Eight quantum particles joined as a tree with four leaves: bounds from springs

Eight distinguishable particles of mass 1, except that number 6 has mass 10, move in the three-dimensional continuum at zero total momentum. They are bonded along 12, 13, 25, 27, 28, 34, 56, and H = Σpᵢ²/2mᵢ + Σ_bonds v(r), with ħ = 1. Bound the ground-state energy E for v = ln r and v = r⁴.

Bounds are rounded outwards (lower ones down, upper ones up), and the constants in their formulas in the safe direction. Percentages come from the printed numbers.

If the kinetic energy is at least Σap², with each p conjugate to its bond, then E is at least the sum of the lowest levels e(a) of ap² + v. The naive split divides each particle's 1/2m equally among its bonds. Any springs kr²/2 on the bonds give a split that wastes nothing: if their ground state has ⟨r²⟩ = (3/2)D on a bond, then a = kD²/2 and p = Σₗ⟨rₗ·r⟩pₗ/⟨r²⟩ (optimized Hall–Post). In the tables D, a and e are rounded down in turn, and sums count each bond of a row. For k = 1 the normal modes' z = ω² solve (z − 1)(10z⁶ − 121z⁵ + 521z⁴ − 991z³ + 823z² − 239z + 17) = 0, and are 0.104, 0.370, 1, 1.45, 1.88, 3.13, 5.16, so Σω = ΣD ≈ 8.55.
bonds | naive a | D | a
12 | 1/4 + 1/8 = 3/8 | 1.21324 | 0.73597
13 | 1/4 + 1/4 = 1/2 | 1.28571 | 0.82652
25 | 1/8 + 1/4 = 3/8 | 1.18019 | 0.69642
27, 28 | 1/8 + 1/2 = 5/8 | 1.30195 | 0.84753
34 | 1/4 + 1/2 = 3/4 | 1.35697 | 0.92068
56 | 1/4 + 1/20 = 3/10 | 0.90927 | 0.41338

For v = ln r, scaling gives e(a) ≥ 1.04433 + (ln a)/2. The best springs obey k ∝ 1/D, solved by iteration (0.07 s) and rounded.
bond | naive e | e at k = 1 | tuned k | D | a | e
12 | 0.5539 | 0.8910 | 0.6 | 1.5720 | 0.7413 | 0.8946
13 | 0.6977 | 0.9490 | 0.54 | 1.7470 | 0.8240 | 0.9475
25 | 0.5539 | 0.8634 | 0.66 | 1.4301 | 0.6749 | 0.8477
27 (×2) | 0.8093 | 0.9616 | 0.53 | 1.7781 | 0.8378 | 0.9558
34 | 0.9004 | 1.0030 | 0.48 | 1.9519 | 0.9143 | 0.9995
56 | 0.4423 | 0.6026 | 1 | 0.9400 | 0.4418 | 0.6358
Summing over bonds gives E ≥ 4.7668 (naive), 6.2322 (k = 1) and 6.2367 (tuned k). Parabolas α + 0.501 kr²/2 that touch v lie above it, so envelope theory gives Σα + (3/2)Σω ≤ 0.6922 + 9.8886 × √0.501, and E ≤ 7.6915. A Gaussian with variances sD has ⟨H⟩ ≤ 2.4722/s + 3.5 ln s + 4.1169, so E ≤ 6.4002 at s = 0.706. Write it as exp(−ρ²/4s). Any function of this hyperradius ρ sees at most −0.47090∇² + 7 ln ρ − 6.3696 in 21 dimensions, the operator that reproduces those terms, so E ≤ 6.3724. On a tree, a product of two-body ground states has no cross terms, so E ≤ 6 e(1) + e(11/20) ≤ 7.0115, as e(1) ≤ 1.04434.
Thus 6.2367 ≤ E ≤ 6.3724. Relative to ⟨T⟩ = 3.5, the three splits fall short by 46%, 4.0% and 3.9%, and the envelope misses by 38%. Tuning the springs closes 3% of the gap left at k = 1.

For v = r⁴, scaling gives e(a) ≥ 3.79967 a^(2/3). The best springs obey k ∝ D, solved by iteration (0.07 s) and rounded.
bond | naive e | e at k = 1 | tuned k | D | a | e
12 | 1.975 | 3.09731 | 0.93 | 1.25615 | 0.73372 | 3.09100
13 | 2.393 | 3.34642 | 0.96 | 1.31259 | 0.82698 | 3.34766
25 | 1.975 | 2.98533 | 0.92 | 1.24122 | 0.70868 | 3.02027
27 (×2) | 2.777 | 3.40290 | 0.97 | 1.32399 | 0.85018 | 3.40999
34 | 3.136 | 3.59598 | 1 | 1.35848 | 0.92273 | 3.60132
56 | 1.702 | 2.10852 | 0.76 | 1.02556 | 0.39967 | 2.06164
Summing over bonds gives E ≥ 16.735 (naive), 21.93936 (k = 1) and 21.94187 (tuned k). Parabolas α + 4.05 kr²/2 that touch v lie below it, so envelope theory gives Σα + (3/2)Σω ≥ −6.246 + 12.415 × √4.05, and E ≥ 18.738. A Gaussian with variances sD has ⟨H⟩ ≤ 3.1038/s + 168.67 s², so E ≤ 22.219 at s = 0.21. Functions of its hyperradius see at most −0.59120∇² + 0.34922 ρ⁴ in 21 dimensions, so E ≤ 22.155. On a tree, a product of two-body ground states has no cross terms, so E ≤ 6 e(1) + e(11/20) ≤ 25.349, as e(1) ≤ 3.79968.
Thus 21.94187 ≤ E ≤ 22.155. Relative to the best upper bound, the three splits fall short by 24%, 0.97% and 0.96%, and the envelope misses by 15%. Tuning the springs closes 1% of the gap left at k = 1.